From DQ towards DQG, one inequality at a time: bismuthine (BiH₃), (8e, 7o)

The model geometry is C3v, with these bond lengths in Å: each Bi–H 1.80. Angle: H1–Bi–H2 90°. H is the Coulomb Hamiltonian of 8 electrons in the 7 natural orbitals of a ¹A′ CASSCF/def2-SVP (core potential on Bi) solution, with 9 inner orbitals (6 a′, 3 a″) kept full. This finite model is defined by its integrals in double precision, and its lower bounds say nothing about the continuum.

Orbitals (Cs labels; main atomic weights):
1 (a′): on Bi; Bi 6s 84%, H 1s 10%
2 (a′): σ(Bi–H); Bi 6p 60%, H 1s 39%
3 (a′): σ(Bi–H1); Bi 6p 43%, H1 1s 37%
4 (a″): σ(Bi–H2, Bi–H3); H2/H3 1s 56%, Bi 6p 43%
5 (a′): σ*(Bi–H1); Bi 6p 54%, H1 1s 29%
6 (a″): σ*(Bi–H2, Bi–H3); Bi 6p 54%, H2/H3 1s 44%
7 (a′): σ*(Bi–H); H 1s 49%, Bi 6p 35%

The determinant Φ with occupations |2222000⟩ lies at −215.2504 hartree. E is H's lowest singlet eigenvalue, in millihartree (mEh) from there, and −E will be called the correlation energy. Starting from the DQ lower bound, how much does each short violated inequality of type G buy?

Energy bounds are rounded outwards (lower ones down, upper ones up). The gaps and percentages that follow come from the printed numbers.

⟨H⟩ is linear in the one- and two-electron density matrices (the moments), so its minimum under conditions that every state obeys is a lower bound, here certified in interval arithmetic. The minimizing moments are called the optimum. With annihilators a, occupations n = a†a and their total N, ⟨B†B⟩ ≥ 0 for any linear combination B of monomials aa (D), a†a† (Q) or a†a (G). The moments are spin-invariant, and obey the sum rules ⟨X(N − 8)⟩ = ⟨XS_z⟩ = 0 for X = 1 or a†a.

Full CI (260 ¹A′ functions) gives a state Ψ with the leading weights |2222000⟩ 0.937, |2112101⟩ 0.0078, |2121011⟩ 0.0078, |2202200⟩ 0.0077, |2220020⟩ 0.0077, |2211110⟩ 0.0040 and occupations 1.997, 1.964, 1.955, 1.955, 0.046, 0.046, 0.037. Ψ proves E ≤ −60.36 and is numerically exact, so a lower bound's gap to that is its own slack. DQ gives E ≥ −96.7, a gap of 60% of the correlation energy, and DQG gives E ≥ −63.81 (5.7%, in 0.2 s). Each step below finds a few monomials that expose a violation in the last optimum, imposes the condition on all their combinations (a small block of its matrix), and minimizes again. Progress is given as a share of the way from DQ to DQG. Moments are uncertified, and those of the DQ optimum include the occupations 1.988, 1.950, 1.948, 1.948, 0.057, 0.057, 0.052.

Step 1. The optimum violates G on orbitals 6 [σ*(Bi–H2, Bi–H3)] and 7 [σ*(Bi–H)]. Take B₁ = a†₇↑a₆↓ and B₂ = a†₆↑a₇↓.
rounded mean of | Ψ | DQ
B₁†B₁ = n₆↓(1−n₇↑) = n₆↓ − n₆↓n₇↑ | 0.017 | 0.002
B₂†B₂ = (1−n₆↑)n₇↓ = n₇↓ − n₆↑n₇↓ | 0.012 | 0.000
B₁†B₂ = a†₆↓a₇↑a†₆↑a₇↓ = −a†₆↑a†₆↓a₇↓a₇↑ | −0.007 | −0.017
In the last column B₂ has a mean square of about zero, which by Cauchy–Schwarz leaves no room for such a cross term. For B = B₁ + B₂, ⟨B†B⟩ = 0.002 + 0.000 − 2×0.017 = −0.032, against 0.015 in Ψ. Then E ≥ −95.9, up by 0.8, and 2.4% of the way.

Step 2. The optimum violates G on orbitals 4 [σ(Bi–H2, Bi–H3)] and 6 [σ*(Bi–H2, Bi–H3)]. Take B₁ = a†₄↑a₄↓ and B₂ = a†₆↑a₆↓.
rounded mean of | Ψ | after step 1
B₁†B₁ = (1−n₄↑)n₄↓ = n₄↓ − n₄↑n₄↓ | 0.010 | −0.003
B₂†B₂ = (1−n₆↑)n₆↓ = n₆↓ − n₆↑n₆↓ | 0.010 | −0.003
B₁†B₂ = a†₄↓a₄↑a†₆↑a₆↓ = a†₄↓a†₆↑a₆↓a₄↑ | 0.001 | 0.019
The last column's −0.003 for B₁ is already impossible, and the cross term makes it worse. For B = B₁ − B₂, ⟨B†B⟩ = −0.003 − 0.003 − 2×0.019 = −0.044, against 0.018 in Ψ. Then E ≥ −95.3, up by 0.6, and 4.3% of the way.

Step 3. The optimum violates G on orbitals 5 [σ*(Bi–H1)] and 7 [σ*(Bi–H)]. Take B₁ = a†₇↑a₅↓ and B₂ = a†₅↑a₇↓.
rounded mean of | Ψ | after step 2
B₁†B₁ = n₅↓(1−n₇↑) = n₅↓ − n₅↓n₇↑ | 0.017 | 0.000
B₂†B₂ = (1−n₅↑)n₇↓ = n₇↓ − n₅↑n₇↓ | 0.012 | 0.000
B₁†B₂ = a†₅↓a₇↑a†₅↑a₇↓ = −a†₅↑a†₅↓a₇↓a₇↑ | −0.007 | −0.016
In the last column B₁ has a mean square of about zero, which by Cauchy–Schwarz leaves no room for such a cross term. For B = B₁ + B₂, ⟨B†B⟩ = 0.000 + 0.000 − 2×0.016 = −0.032, against 0.015 in Ψ. Then E ≥ −94.2, up by 1.1, and 7.6% of the way.

Step 4. The optimum violates G on orbitals 3 [σ(Bi–H1)] and 5 [σ*(Bi–H1)]. Take B₁ = a†₅↓a₃↓ and B₂ = a†₃↑a₅↑.
rounded mean of | Ψ | after step 3
B₁†B₁ = n₃↓(1−n₅↓) = n₃↓ − n₃↓n₅↓ | 0.967 | 0.945
B₂†B₂ = (1−n₃↑)n₅↑ = n₅↑ − n₃↑n₅↑ | 0.013 | 0.000
B₁†B₂ = a†₃↓a₅↓a†₃↑a₅↑ = a†₃↑a†₃↓a₅↓a₅↑ | −0.088 | −0.138
In the last column B₂ has a mean square of about zero, which by Cauchy–Schwarz leaves no room for such a cross term. For B = B₁ + 5B₂, ⟨B†B⟩ = 0.945 + 25×0.000 − 10×0.138 = −0.435, against 0.412 in Ψ. Then E ≥ −93.8, up by 0.4, and 8.8% of the way.

Step 5. The optimum violates G on orbitals 2 [σ(Bi–H)], 3 [σ(Bi–H1)] and 6 [σ*(Bi–H2, Bi–H3)]. Take B₁ = a†₃↑a₆↑ and B₂ = a†₂↑a₆↑.
rounded mean of | Ψ | after step 4
B₁†B₁ = (1−n₃↑)n₆↑ = n₆↑ − n₃↑n₆↑ | 0.004 | 0.010
B₂†B₂ = (1−n₂↑)n₆↑ = n₆↑ − n₂↑n₆↑ | 0.006 | 0.003
B₁†B₂ = −n₆↑a†₂↑a₃↑ | −0.004 | 0.019
In the last column the cross term's size exceeds the Cauchy–Schwarz limit √(0.010×0.003) = 0.005. For B = B₁ − B₂, ⟨B†B⟩ = 0.010 + 0.003 − 2×0.019 = −0.025, against 0.018 in Ψ. Then E ≥ −93.5, up by 0.3, and 9.7% of the way.

Step 6. The optimum violates G on orbitals 5 [σ*(Bi–H1)] and 7 [σ*(Bi–H)]. Take B₁ = a†₇↑a₇↓ and B₂ = a†₅↑a₅↓.
rounded mean of | Ψ | after step 5
B₁†B₁ = (1−n₇↑)n₇↓ = n₇↓ − n₇↑n₇↓ | 0.012 | 0.000
B₂†B₂ = (1−n₅↑)n₅↓ = n₅↓ − n₅↑n₅↓ | 0.010 | −0.003
B₁†B₂ = a†₇↓a₇↑a†₅↑a₅↓ = a†₅↑a†₇↓a₇↑a₅↓ | −0.006 | −0.010
The last column's −0.003 for B₂ is already impossible, and the cross term makes it worse. For B = B₁ + B₂, ⟨B†B⟩ = 0.000 − 0.003 − 2×0.010 = −0.023, against 0.010 in Ψ. Then E ≥ −92.1, up by 1.4, and 14% of the way.

Step 7. The optimum violates G on orbitals 5 [σ*(Bi–H1)] and 6 [σ*(Bi–H2, Bi–H3)]. Take B₁ = a†₆↑a₆↓ and B₂ = a†₅↑a₅↓.
rounded mean of | Ψ | after step 6
B₁†B₁ = (1−n₆↑)n₆↓ = n₆↓ − n₆↑n₆↓ | 0.010 | 0.003
B₂†B₂ = (1−n₅↑)n₅↓ = n₅↓ − n₅↑n₅↓ | 0.010 | 0.000
B₁†B₂ = a†₆↓a₆↑a†₅↑a₅↓ = a†₅↑a†₆↓a₆↑a₅↓ | −0.004 | −0.013
In the last column B₂ has a mean square of about zero, which by Cauchy–Schwarz leaves no room for such a cross term. For B = B₁ + B₂, ⟨B†B⟩ = 0.003 + 0.000 − 2×0.013 = −0.023, against 0.012 in Ψ. Then E ≥ −90.8, up by 1.3, and 18% of the way.

Step 8. The optimum violates G on orbitals 6 [σ*(Bi–H2, Bi–H3)] and 7 [σ*(Bi–H)]. Take B₁ = a†₇↑a₇↓ and B₂ = a†₆↑a₆↓.
rounded mean of | Ψ | after step 7
B₁†B₁ = (1−n₇↑)n₇↓ = n₇↓ − n₇↑n₇↓ | 0.012 | 0.003
B₂†B₂ = (1−n₆↑)n₆↓ = n₆↓ − n₆↑n₆↓ | 0.010 | 0.002
B₁†B₂ = a†₇↓a₇↑a†₆↑a₆↓ = a†₆↑a†₇↓a₇↑a₆↓ | −0.006 | −0.015
In the last column the cross term's size exceeds the Cauchy–Schwarz limit √(0.003×0.002) = 0.002. For B = B₁ + B₂, ⟨B†B⟩ = 0.003 + 0.002 − 2×0.015 = −0.025, against 0.010 in Ψ. Then E ≥ −89.2, up by 1.6, and 23% of the way.

Step 9. The optimum violates G on orbitals 2 [σ(Bi–H)], 3 [σ(Bi–H1)] and 4 [σ(Bi–H2, Bi–H3)]. Take B₁ = a†₃↑a₄↓ and B₂ = a†₂↑a₄↓.
rounded mean of | Ψ | after step 8
B₁†B₁ = (1−n₃↑)n₄↓ = n₄↓ − n₃↑n₄↓ | 0.018 | 0.005
B₂†B₂ = (1−n₂↑)n₄↓ = n₄↓ − n₂↑n₄↓ | 0.012 | −0.002
B₁†B₂ = −n₄↓a†₂↑a₃↑ | 0.005 | 0.012
The last column's −0.002 for B₂ is already impossible, and the cross term makes it worse. For B = B₁ − B₂, ⟨B†B⟩ = 0.005 − 0.002 − 2×0.012 = −0.021, against 0.020 in Ψ. Then E ≥ −88.8, up by 0.4, and 24% of the way.

Step 10. The optimum violates G on orbitals 2 [σ(Bi–H)], 3 [σ(Bi–H1)] and 4 [σ(Bi–H2, Bi–H3)]. Take B₁ = a†₄↑a₄↓ and B₂ = a†₂↑a₃↓.
rounded mean of | Ψ | after step 9
B₁†B₁ = (1−n₄↑)n₄↓ = n₄↓ − n₄↑n₄↓ | 0.010 | 0.004
B₂†B₂ = (1−n₂↑)n₃↓ = n₃↓ − n₂↑n₃↓ | 0.012 | 0.000
B₁†B₂ = a†₄↓a₄↑a†₂↑a₃↓ = a†₂↑a†₄↓a₄↑a₃↓ | 0.005 | 0.013
In the last column B₂ has a mean square of about zero, which by Cauchy–Schwarz leaves no room for such a cross term. For B = B₁ − B₂, ⟨B†B⟩ = 0.004 + 0.000 − 2×0.013 = −0.022, against 0.012 in Ψ. Then E ≥ −87.7, up by 1.1, and 27% of the way.

Some later steps, taken in the same way:
step | type | the block's lowest eigenvalue | E ≥ | of the way | gap over −E
15 | G | −0.0091 | −83.4 | 40% | 38%
20 | G | −0.0082 | −82.8 | 42% | 37%
30 | G | −0.0045 | −79.3 | 53% | 31%
40 | G | −0.0019 | −78.0 | 57% | 29%

At step 10, withdrawing the block of step 1, 2, 3, 4, 5, 6, 7, 8, 9 or 10 would cost 1.9, under 0.1, 2.0, 0.1, under 0.1, 1.7, 2.4, 1.6, 1.2 or 1.1 mEh. After step 40, the whole matrix still has an eigenvalue of −0.071 in G.